Shifting the density of three strictly correlated atoms on 6 sites of a square lattice

A finite lattice model has three atoms, at most one per site. The sites are A (0,0), B (0,1), C (1,1), D (4,0), E (3,1), F (4,1):

  A       D
  B C   E F

The soft-core pair energy 100/(1 + r⁶/27) is rounded to w = 96, 77, 30, 4, 3, 1, 1 at squared distances r² = 1, 2, 4, 9, 10, 16, 17. For 0 ≤ x ≤ 0.8 the mean occupations are ρ = A 0.2 + x, B 0.1 + x, C 0.4, D 1 − x, E 0.5, F 0.8 − x. A plan is a mixture of configurations (lists of occupied sites) with these means, and V(x) is the least mean repulsion of any plan.

The pair energies are
   B  C D  E  F
A 96 77 1  3  1
B    96 1  4  1
C       3 30  4
D         77 96
E            96

Lower bounds. For a potential u on the sites, let c be the least of repulsion minus summed u over the 20 configurations. Averaging over a plan gives V(x) ≥ c + Σ u_i ρ_i(x), a line of slope u_A + u_B − u_D − u_F. Each u below is optimal at the stated x, and a configuration that attains c is in brackets.
1. At x = 0, u = (0, 1, 6, 169, 172, 188) has c = 81 − 341 = −260 (ADE) and Σuρ = 407.9 − 356x, so V ≥ 147.9 − 356x.
2. At x = 0.8, u = (169, 188, 171, 0, 5, 0) has c = 269 − 528 = −259 (ABC) and Σuρ = 123.5 + 357x, so V ≥ −135.5 + 357x.
3. Lines 1 and 2 cross at x ≈ 0.40, where u = (15, 16, 0, 15, 0, 16) has c = 98 − 47 = 51 (ABF) and Σuρ = 32.4, so V ≥ 83.4.
4. Lines 1 and 3 cross at x ≈ 0.18, where u = (0, 1, 6, 21, 24, 40) has c = 82 − 46 = 36 (ACF) and Σuρ = 67.5 − 60x, so V ≥ 103.5 − 60x.
5. Lines 2 and 3 cross at x ≈ 0.61, where u = (21, 40, 24, 0, 6, 1) has c = 103 − 67 = 36 (ABE) and Σuρ = 21.6 + 60x, so V ≥ 57.6 + 60x.
6. Lines 3 and 4 cross at x ≈ 0.34, where u = (0, 1, 6, 21, 6, 22) has c = 81 − 27 = 54 (ACD) and Σuρ = 44.1 − 42x, so V ≥ 98.1 − 42x.
7. Lines 3 and 5 cross at x = 0.43, where u = (21, 22, 6, 0, 6, 1) has c = 103 − 49 = 54 (ABE) and Σuρ = 12.6 + 42x, so V ≥ 66.6 + 42x.
8. Lines 2 and 5 cross at x ≈ 0.65, where u = (169, 188, 172, 0, 6, 1) has c = 269 − 529 = −260 (ABC) and Σuρ = 125.2 + 356x, so V ≥ −134.8 + 356x.

Upper bounds. At both ends, and wherever the highest line changes, a plan attains it:
x = 0: 0.4 CDF + 0.3 DEF + 0.2 ADE + 0.1 BDF costs 0.4·103 + 0.3·269 + 0.2·81 + 0.1·98 = 147.9.
Lines 1 and 4, x = 44.4/296 = 0.15: 0.4 CDF + 0.35 ADE + 0.15 BEF + 0.1 BDF costs 0.4·103 + 0.35·81 + 0.15·101 + 0.1·98 = 94.5.
Lines 4 and 6, x = 5.4/18 = 0.3: 0.3 ACF + 0.3 BDE + 0.2 ADE + 0.1 BDF + 0.1 CDF costs 0.3·82 + 0.3·82 + 0.2·81 + 0.1·98 + 0.1·103 = 85.5.
Lines 6 and 3, x = 14.7/42 = 0.35: 0.35 ACF + 0.35 BDE + 0.15 ADE + 0.1 BDF + 0.05 ACD costs 0.35·82 + 0.35·82 + 0.15·81 + 0.1·98 + 0.05·81 = 83.4.
Lines 3 and 7, x = 16.8/42 = 0.4: 0.4 BDE + 0.3 ACF + 0.1 ABF + 0.1 ACD + 0.1 ADE costs 0.4·82 + 0.3·82 + 0.1·98 + 0.1·81 + 0.1·81 = 83.4.
Lines 7 and 5, x = 9/18 = 0.5: 0.3 BDE + 0.2 ABE + 0.2 ACD + 0.2 ACF + 0.1 ABF costs 0.3·82 + 0.2·103 + 0.2·81 + 0.2·82 + 0.1·98 = 87.6.
Lines 5 and 8, x = 192.4/296 = 0.65: 0.5 ABE + 0.25 ACD + 0.1 ABF + 0.1 BCD + 0.05 BCF costs 0.5·103 + 0.25·81 + 0.1·98 + 0.1·100 + 0.05·101 = 96.6.
Lines 8 and 2, x = 0.7: 0.5 ABE + 0.2 ACD + 0.1 ABC + 0.1 ABF + 0.1 BCD costs 0.5·103 + 0.2·81 + 0.1·269 + 0.1·98 + 0.1·100 = 114.4.
x = 0.8: 0.5 ABE + 0.3 ABC + 0.1 ABD + 0.1 ACD costs 0.5·103 + 0.3·269 + 0.1·98 + 0.1·81 = 150.1.
Mixing neighbouring plans attains it in between, so V is exact throughout. Its greatest sag below its end-to-end chord is 65.6, and relative to that the largest gap was 117% with 2 lines, 17% with 3 or 4, 1.9% with 5 or 6 and 0.076% with 7.

At a kink two potentials are optimal, so their difference stops a combination of counts n from fluctuating:
x | slope | in every optimal plan
0.15 | −356 → −60 | n(ABC) = 1
0.3 | −60 → −42 | n(EF) = 1
0.35 | −42 → 0 | n(AB) = 1
0.4 | 0 → 42 | n(DF) = 1
0.5 | 42 → 60 | n(BC) = 1
0.65 | 60 → 356 | n(ABC) = 2
0.7 | 356 → 357 | n(ABD) = 2
For any bias b between −356 and −60, V(x) − bx is least at x = 0.15.